A Delsarte–Yudin test of a cyclic code of length 24 and dimension 5 over GF(3) as a ground state of 1/(r² + 1)² on S⁴⁷

N = 243 classical particles lie on the unit sphere in ℝ⁴⁸, and r is the chord between two. The energy E sums 1/(r² + 1)² over all 29403 pairs, and E₀ is its minimum. The candidate is the sequences of length 24 over GF(3) that obey the linear recurrence with characteristic polynomial z⁵ + 2z⁴ + 2z³ + 1, with each symbol replaced by a vertex of an equilateral triangle centred at 0 and the whole vector normalized.

Bounds are rounded outwards (lower ones down, upper ones up). Unlike other decimals, differences from a bound (also as percentages) use its printed value, and shares of the slack are rounded so that they add up.

Words that differ in w places have the inner product 1 − (1/16)w. The code is linear, and listing it gives each word's partners as 20 at w = 12, 32 at w = 15, 162 at w = 16, 8 at w = 18, 16 at w = 21, 4 at w = 24.

With t = x·y = 1 − r²/2, a pair has f(t) = 1/(3 − 2t)². The zonal polynomials of S⁴⁷ are P₁ = t, P₂ = (48t² − 1)/47, P₃ = (50t³ − 3t)/47, P₄ = (2600t⁴ − 300t² + 3)/2303, … Decimals are calculated from unrounded values, and then rounded.
t | partners n | f | P₂ | P₃ | P₄
−1/2 | 4 | 1/16 | 11/47 | −19/188 | 181/4606
−5/16 | 16 | 64/841 | 59/752 | −1205/96256 | −251/385024
−1/8 | 8 | 16/169 | −1/188 | 71/12032 | −11/24064
0 | 162 | 1/9 | −1/47 | 0 | 3/2303
1/16 | 32 | 64/529 | −13/752 | −359/96256 | 0.00081103
1/4 | 20 | 4/25 | 2/47 | 1/1504 | −179/73696
So E/N = ½ Σ n f = 13.64823. The candidate's structure factors S_k = 1 + Σ n P_k are S₁ = 0, S₂ = 0, S₃ = 2025/6016, S₄ = 224289/168448, so it's a 2-design. Any configuration's S_k are sums of squares, and for h = Σ c_k P_k,
2E/N = 243c₀ − h(1) + Σ n (f − h) + Σ_(k≥1) c_k S_k.
A bound needs h ≤ f and c₁, c₂, … ≥ 0.

In an ideal 3-design, the 242 partners would have Σt = −1, Σt² = 65/16, Σt³ = −1. Gauss quadrature puts them at the roots of 3104t² + 752t − 49, that is at −0.2957, 0.0534, with weights 39.88, 202.12. Let h touch f nearby. The divided differences of f at −3/10, −3/10, 1/15, 1/15 are
order 0: 25/324, 25/324, 225/1849, 225/1849
order 1: 125/1458, 12125/99846, 13500/79507
order 2: 43750/449307, 94375/715563
order 3: 0.09413722
Newton's products expand as
t + 3/10 = 3/10 + P₁
(t + 3/10)² = 133/1200 + (3/5) P₁ + (47/48) P₂
(t + 3/10)²(t − 1/15) = 23/4500 + (11/100) P₁ + (47/90) P₂ + (47/50) P₃
So h = 0.1141539 + 0.1545123 P₁ + 0.1445041 P₂ + 0.08848899 P₃. The slack f − h = (1250/6440067)(t + 3/10)²(t − 1/15)²(921 − 485t)/(3/2 − t)² is nonnegative on [−1, 1). Hence E₀/N ≥ (243c₀ − h(1))/2 ≈ (243 × 0.1141539 − 0.5016593)/2, and
13.6188 ≤ E₀/N ≤ 13.6483.

These bounds differ by 0.0295, which is 16% of the 0.187 saved over random positions. Of the slack, 5.0% comes from t = −1/2, under 0.1% from t = −5/16, 1.1% from t = −1/8, 8.8% from t = 0, under 0.1% from t = 1/16, 34.4% from t = 1/4 and 50.7% from S₃.

Lower degrees give 13.37 (degree 1, contacts at −0.004) and 13.52 (degree 2, contacts at −1, 0.013).